Effective mass along ∇x from the ground state's density, in an orthorhombic lattice with space group Pmma

In the infinite continuum, H = −∇² + (∇²√ρ)/√ρ has ground state √ρ, where

ρ = 1 + 0.1 C₁ − 0.5 C₂ + 0.15 C₃
C₁ = cos y
C₂ = sin x sin z
C₃ = cos y cos z

The coordinates are the phases of the reciprocal basis vectors, in which ∇² = ∂x² + 1.5∂y² + 2∂z². For small k along ∇x the lowest band is φ|k|². Bound φ = m/m*, which is also a mean-field condensate's superfluid fraction at this density.

Bounds are rounded outwards (lower ones down, upper ones up). Percentages come from the printed numbers.

For periodic u, the state √ρ exp(iκ(x + u)) has energy κ²J, where J = ⟨ρ|∇(x + u)|²⟩ is a mean over the cell. The best u is exact to order κ², so φ = min J. Subdividing the cell proves 0.37 ≤ ρ ≤ 1.63, so φ ≥ 0.37. By Cauchy–Schwarz, any conserved current also gives a lower bound. A uniform one gives φ ≥ 1/⟨1/ρ⟩ ≥ 0.91, and straight streamlines (Leggett) the mean of each line's harmonic mean, φ ≥ 0.93. At fixed x, ρ averages to 1, so no u(x) improves on φ ≤ 1.

Any u has a residual r = ∇·ρ∇(x + u), and correcting it would lower J by exactly ⟨r (−∇·ρ∇)⁻¹ r⟩. Replacing ρ there by its extremes puts the minimum between J − R/0.37 and J − R/1.63, where R = ⟨r (−∇²)⁻¹ r⟩. These five waves are needed, with −∇²f = tf:

wave | t | mean square
f₁ = cos x sin z | 3 | 1/4
f₂ = sin 2x | 4 | 1/2
f₃ = cos x cos y sin z | 4.5 | 1/8
f₄ = cos x cos y sin 2z | 10.5 | 1/8
f₅ = sin 2x cos 2z | 12 | 1/4

∇x·∇C₁ = 0, ∇x·∇C₂ = f₁ and ∇x·∇C₃ = 0. So u = 0 has r = −0.5 f₁ and R = 0.5²×(1/4)/3 ≈ 0.02083, giving 0.943 ≤ φ ≤ 0.988. Next vary u in f₁.

−∇·(C₁∇f₁) = 3 f₃
−∇·(C₂∇f₁) = (1/2) f₂ − (3/2) f₅
−∇·(C₃∇f₁) = (5/2) f₄

With coefficient c₁, J = 1 + 0.25 c₁ + 0.75 c₁². Near its minimum, u = −0.17 f₁ has J ≈ 0.97918 and
r = 0.01 f₁ − 0.0425 f₂ + 0.051 f₃ + 0.06375 f₄ + 0.1275 f₅.
Then R ≈ 0.000693 (its largest parts being 49% from f₅, 33% from f₂ and 10% from f₃), so 0.9773 ≤ φ ≤ 0.9788. The best u has the symmetry of ∇x·∇ρ, and all such waves up to a cutoff give:

symmetrized waves in u | J ≤ | φ ≥ | φ ≤ | width/(1 − φ) | time
1 with t ≤ 3 | 0.9792 | 0.9773 | 0.9788 | 7.0% | 0.8 ms
3 with t ≤ 4.5 | 0.97888 | 0.97781 | 0.97864 | 3.8% | 0.7 ms
8 with t ≤ 9 | 0.97888 | 0.97781 | 0.97864 | 3.8% | 0.7 ms
18 with t ≤ 16.5 | 0.978453 | 0.978415 | 0.978444 | 0.13% | 0.9 ms
40 with t ≤ 25.5 | 0.978444 | 0.978425 | 0.978440 | 0.070% | 1 ms
88 with t ≤ 43 | 0.97843646 | 0.97843601 | 0.97843636 | 0.0016% | 2 ms

So 1.02203887 ≤ m*/m ≤ 1.02203925. Second order in ρ − 1 gives 1 − 0.02083, which is provably too high, by about 3.4% of 1 − φ. Along ∇y, φ lies in [0.9923, 0.9924], so that direction is lighter. Along ∇z, φ lies in [0.9529, 0.9530], so that direction is heavier.

Changing the modulation gives:

ρ | second order | certified φ
1 + 0.05 C₁ − 0.25 C₂ + 0.075 C₃ | 0.9948 | [0.9947, 0.9948]
1 − 0.5 C₂ + 0.15 C₃ | 0.9792 | [0.9785, 0.9786]
1 + 0.1 C₁ + 0.15 C₃ | 1 | 1
1 + 0.1 C₁ − 0.5 C₂ | 0.9792 | [0.9784, 0.9785]